Bound states of a network with four attractive vertices and two leads

The wires are AD, BC, FH of length 1; AB, BE, EF, EG, GH of length 2. Half-infinite leads start at A and D. A continuous ψ has the energy ∫ψ′² + Σαψ(vertex)², with α = −1 at A, B, C and D; α = 2 at E, F, G and H. Count the levels λ = −κ² below the continuum, and bound them.

Bounds on λ and κ are rounded outwards (lower ones down, upper ones up), and for the supersolution κ coth κℓ is rounded down and κ/sinh κℓ up. Percentages and factors come from the printed bounds, and are rounded up.

For given vertex values, named after the vertices, the least energy is approached with ψ linear on the wires and nearly constant on the leads:

A²/2 + B² + 7E²/2 + 7F²/2 + 3G² + 7H²/2 − AB − 2AD − 2BC − BE − EF − EG − 2FH − GH
= (1/2)(A − B − 2D)² − 2(D + B/2)² + (B − C − E/2)² − (C + E/2)² + (7/2)(E − F/7 − G/7)² + (24/7)(F − G/48 − 7H/24)² + (281/96)(G − 50H/281)² + (1751/562)H².

With two negative squares, there are exactly two negative levels.

Cutting every wire at its midpoint lowers all levels, and forcing ψ = 0 at a vertex's neighbours raises the lowest. Either way, each attractive vertex is left at the centre of a star, whose κ solves one equation.

vertex | cut star | pinned star
A | κ[1 + tanh(κ/2) + tanh(κ)] = 1, κ ≤ 0.562 | unbound: Σ1/ℓ = 3/2 ≥ 1
B | κ[tanh(κ/2) + 2 tanh(κ)] = 1, κ ≤ 0.67 | unbound: Σ1/ℓ = 2 ≥ 1
C | κ[tanh(κ/2)] = 1, κ ≤ 1.544 | unbound: Σ1/ℓ = 1 ≥ 1
D | κ[1 + tanh(κ/2)] = 1, κ ≤ 0.739 | unbound: Σ1/ℓ = 1 ≥ 1

So λ₁ ≥ −2.39. No pinned star binds, though the network does.

For given vertex values, the least energy plus κ²∫ψ² is a quadratic form. Its matrix Q has the diagonal α + κ×(leads) + Σκ coth κℓ and the off-diagonals −κ/sinh κℓ. At κ = 1, (κ coth κℓ, κ/sinh κℓ) is (1.313, 0.851) for ℓ = 1; (1.037, 0.276) for ℓ = 2. Rounded down and applied to (7, 43, 117, 5, 3, 1, 1, 1), Q gives

A: 2.350×7 − 0.276×43 − 0.851×5 = 0.327
B: 2.387×43 − 0.276×(7 + 3) − 0.851×117 = 0.314
C: 0.313×117 − 0.851×43 = 0.028
D: 1.313×5 − 0.851×7 = 0.608
E: 5.111×3 − 0.276×(43 + 1 + 1) = 2.913
F: 4.350×1 − 0.276×3 − 0.851×1 = 2.671
G: 4.074×1 − 0.276×(3 + 1) = 2.97
H: 4.350×1 − 0.851×1 − 0.276×1 = 3.223

Such a positive vector with no negative row (a supersolution) makes Q positive semidefinite, so λ₁ ≥ −1. In general Q has one negative pivot for each level below −κ². Take the pivots from A to H.

At κ = 0.998 they are 2.35, 2.35, 0.0034, 0.610, 0.234, 4.02, 3.72, 4.14, and at 0.997 the negative one is E's −5.4, so −0.9961 ≤ λ₁ ≤ −0.9940.
At κ = 0.557 they are 1.35, 1.36, −0.562, 0.00063, 3.71, 3.75, 3.34, 3.50, and at 0.556 the negative ones are C's −0.56 and D's −0.0020, so −0.3103 ≤ λ₂ ≤ −0.3091.

Against those upper bounds, κ² of the deepest cut stars overstates the binding energies by at most a factor of 2.4 and 77%, and the supersolution, with κ set just above the numerical ground state's, overstates the first by at most 0.61%.